Dicke model of 50 + 5 qubits with a direct dipole coupling

Qubits with Pauli matrices X, Y, Z form groups of N = 50 and 5, and Σₛ sums over group s. They couple to an untruncated mode through q = a + a† and yₛ = ΣₛXᵢ/√Nₛ. In units of a's quantum,
H = a†a + 0.125Σ₁Zᵢ + Σ₂Zᵢ + 0.6qy₁ + 0.3qy₂ − 0.1y₁².
Enclose the ground energy E over all spin sectors, and ⟨q²⟩.

Bounds are rounded outwards (lower ones down, upper ones up), and product states' energies are rounded up. Gaps come from the printed numbers.

With |A|² = A†A, a†a = |a − a†|²/4 + q²/4 − 1/2, so the commuting coordinates x = (q, y₁, y₂) have the potential xᵀKx/4, with K = [1, 1.2, 0.6; 1.2, −0.4, 0; 0.6, 0, 0]. The qubits' splittings are Δ = 0.25, 2. If each group were an oscillator (Holstein–Primakoff), the squared frequencies would be the eigenvalues of diag(1, 0.25, 2)(K + diag(0, 0.25, 2)), so z³ − 4.9625z² + 2.7325z + 1.563 = 0 and z ≈ −0.343, 1.08, 4.23. A negative root means that ⟨X⟩ = 0 is unstable at large N, so there is no estimate. A product state with ⟨X⟩ = 0.992, 0.786, and each mode in its best Gaussian state, gives E ≤ −31.2313. Ritz's method on 2976 permutation-symmetric states about it gives E ≤ −31.2417, a gain of C ≈ 0.0104.

From below, subtract |A|²/4 for one operator A on each mode and each qubit, as if the ground state were a Gaussian in x.
For a: A = (a − a†) + 0.9817q + 1.2576y₁ + 0.2704y₂. Its commutator leaves (0.9817 − 1)/2 = −0.00915.
For a qubit of group 1: A = −icY + 1.4213(X − y₁/√50) + (0.029q + 0.0413y₁ − 0.0065y₂)/√50. Its own X has the weight 1.4213 + (0.0413 − 1.4213)/50 = 1.3937, so c = 0.25/1.3937 ≈ 0.17938 makes the commutator supply 0.125Z. In the sum over the group, Σ(X − y/√N)² = N − y² and its cross terms cancel, so the group costs 50(c² + 1.4213²)/4 ≤ 25.6534.
For a qubit of group 2: A = −icY + 1.8009(X − y₂/√5) + (0.188q − 0.1909y₁ + 1.7804y₂)/√5. Its own X has the weight 1.8009 + (1.7804 − 1.8009)/5 = 1.7968, so c = 2/1.7968 ≈ 1.1131, and the cost is 5(c² + 1.8009²)/4 ≤ 5.6028.
Let W's rows be the linear forms in x that end each A. What is left of K is
K + diag(0, 1.4213², 1.8009²) − WᵀW = [0.00008011, 0.00010558, 0.00002162; 0.00010558, 0.00038743, 0.00009177; 0.00002162, 0.00009177, 0.00025824].
That is positive semidefinite, with the nonzero pivots 8.0e-5, 2.5e-4, 2.4e-4, so E ≥ −0.00915 − 25.6534 − 5.6028 = −31.26535.

With more digits, and with parts of W left out:
restriction | lower bound | gap/C | time
no x in the mode's A (adiabatic) | −31.732 | 47 | 20 ms
W diagonal | −32.461 | 117 | 10 ms
no q in the qubits' A | −31.282 | 3.9 | 10 ms
no y in the mode's A | −31.729 | 47 | 10 ms
no restriction | −31.2617 | 1.9 | 10 ms

Re-optimized squares give H + 0.01q² ≥ −30.3912 and H − 0.01q² ≥ −32.2083. Subtracting E ≤ −31.2417 and dividing shows 85.05 ≤ ⟨q²⟩ ≤ 96.66 in the ground state, where a's vacuum has 1.

With one thing changed, and C taken afresh in each row:
change | product state's ⟨X⟩ | its energy | oscillator estimate | E | gap/C
mode–qubit couplings × 0.25 | 0.856, 0.061 | −12.7552 | unstable | [−12.7953, −12.7637] | 3.7
× 0.5 | 0.946, 0.271 | −15.724 | unstable | [−15.762, −15.737] | 1.9
× 0.75 | 0.981, 0.565 | −21.752 | unstable | [−21.788, −21.766] | 1.6
× 1.5 | 0.998, 0.947 | −60.3320 | unstable | [−60.3532, −60.3359] | 4.4
× 2 | 0.999, 0.982 | −102.1421 | unstable | [−102.1638, −102.1509] | 1.5
each N × 4 | 0.992, 0.786 | −124.920 | unstable | [−124.952, −124.931] | 1.9
each N × 20 | 0.992, 0.786 | −624.597 | unstable | [−624.631, −624.610] | 1.6